A particle in a floor plan of eight rectangles

· A · · ·
B C D E F
G H · · ·

The columns are 2, 1, 2, 1 and 3 wide, and the rows, from the top, 2, 2 and 2 high. Bound the lowest eigenvalue λ of the continuum −∇² in the lettered region, with ψ = 0 on its walls. Is the five-point finite-difference eigenvalue a bound here?

Bounds are rounded outwards (lower ones down, upper ones up). Gaps and percentages come from the printed bounds.

Enlarging the region lowers λ, so the enclosing 9×6 box gives λ ≥ π²(1/81 + 1/36) ≥ 0.3960. Rounding it into a disc of the same area 26 also lowers it (Faber–Krahn), so λ ≥ 2.4048²π/26 ≥ 0.6987. Along a wall-to-wall chord of length ℓ, the kinetic energy is at least π²/ℓ² per unit probability. Summed over the axis-parallel chords through a point, 1/ℓ² is 1/81 + 1/36 = 13/324 in C; 1/81 + 1/16 = 97/1296 in B; 1/36 + 1/9 = 5/36 in H; 1/16 + 1/9 = 25/144 in G; 1/81 + 1/4 = 85/324 in D, E and F; 1/36 + 1 = 37/36 in A. So λ ≥ 13π²/324 ≥ 0.3960.

The inscribed 3×4 rectangle BCGH gives λ ≤ 25π²/144 ≤ 1.714. A better trial state mixes the normalized ground states of two rectangles, each extended by zero: u₁ on BCGH (3×4, level 1.714) and u₂ on BCDEF (9×2, level 2.590). Where they overlap, (∫uᵢuⱼ, ∫∇uᵢ·∇uⱼ) is (0.214, 0.159) for u₁u₂. These are rounded to the safe side, and ψ = 5u₁ + u₂ has ∫ψ² ≥ 28.14 and ∫|∇ψ|² ≤ 47.03, so λ ≤ 1.672.

Hersch's method gives each shared edge its own number p, and adds p∫ψ² over that edge to the energy on one side and −p∫ψ² on the other, which changes nothing in total. Each rectangle then separates into intervals with these Robin coefficients at their ends (∞ at walls), and λ is at least the lowest rectangle's level. The table gives each interval's two coefficients and its ground state, with rounded constants and coordinates measured within the rectangle, and adds up the exact levels, each rounded down.

rectangle | x ends: ground state | y ends: ground state | level ≥
A | (∞, ∞): sin(πx) | (−2.9, ∞): sinh(2.90(2−y)) | 9.869 − 8.410 = 1.459
B | (∞, 0.1): sin(0.844x) | (0.1, ∞): sin(0.844(2−y)) | 0.712 + 0.712 = 1.424
C | (−0.1, 1): cos(0.781x + 0.13) | (0.6, 2.9): sin(0.921(2−y) + 0.31) | 0.609 + 0.847 = 1.456
D | (−1, 1): exp(−x) | (∞, ∞): sin(πy/2) | −1.000 + 2.467 = 1.467
E | (−1, 1): exp(−x) | (∞, ∞): sin(πy/2) | −1.000 + 2.467 = 1.467
F | (−1, ∞): sinh(0.995(3−x)) | (∞, ∞): sin(πy/2) | −0.990 + 2.467 = 1.477
G | (∞, 0.4): sin(0.979x) | (∞, −0.1): sin(0.716y) | 0.959 + 0.512 = 1.471
H | (−0.4, ∞): sin(1.26(1−x)) | (∞, −0.6): sinh(0.395y) | 1.598 − 0.157 = 1.441

Hence λ ≥ 1.424, set by B. Subdividing tightens this. Each row below uses the optimal p on its grid for the lower bound, and Rayleigh–Ritz with piecewise biquadratic functions for the upper one. Graded parts grow as 1:3:5:… from both ends.

parts per side | numbers p | functions | lower | upper | gap/upper | time
1 | 8 | 17 | 1.450 | 1.560 | 7.1% | 5 ms
2 equal | 48 | 97 | 1.474 | 1.539 | 4.2% | 20 ms
4 equal | 224 | 449 | 1.501 | 1.533 | 2.1% | 20 ms
8 equal | 960 | 1921 | 1.516 | 1.530 | 0.92% | 80 ms
8 graded | 960 | 1921 | 1.5221 | 1.5286 | 0.43% | 90 ms
16 graded | 3968 | 7937 | 1.5264 | 1.5283 | 0.12% | 0.6 s

The certificate's 1.424 closes 87% of the gap between Faber–Krahn's 0.6987 and the upper bound 1.5283.

On a box, the five-point Laplacian always underestimates λ. On this region it gives, in floating point:

spacing | inner points | eigenvalue | verdict
1/2 | 75 | 1.5462 | too high
1/3 | 190 | 1.5444 | too high
1/4 | 357 | 1.5413 | too high
1/6 | 847 | 1.5371 | too high
1/8 | 1545 | 1.5347 | too high
1/12 | 3565 | 1.5323 | too high
1/16 | 6417 | 1.5311 | too high
1/24 | 14617 | 1.5300 | too high

So it is not a lower bound here.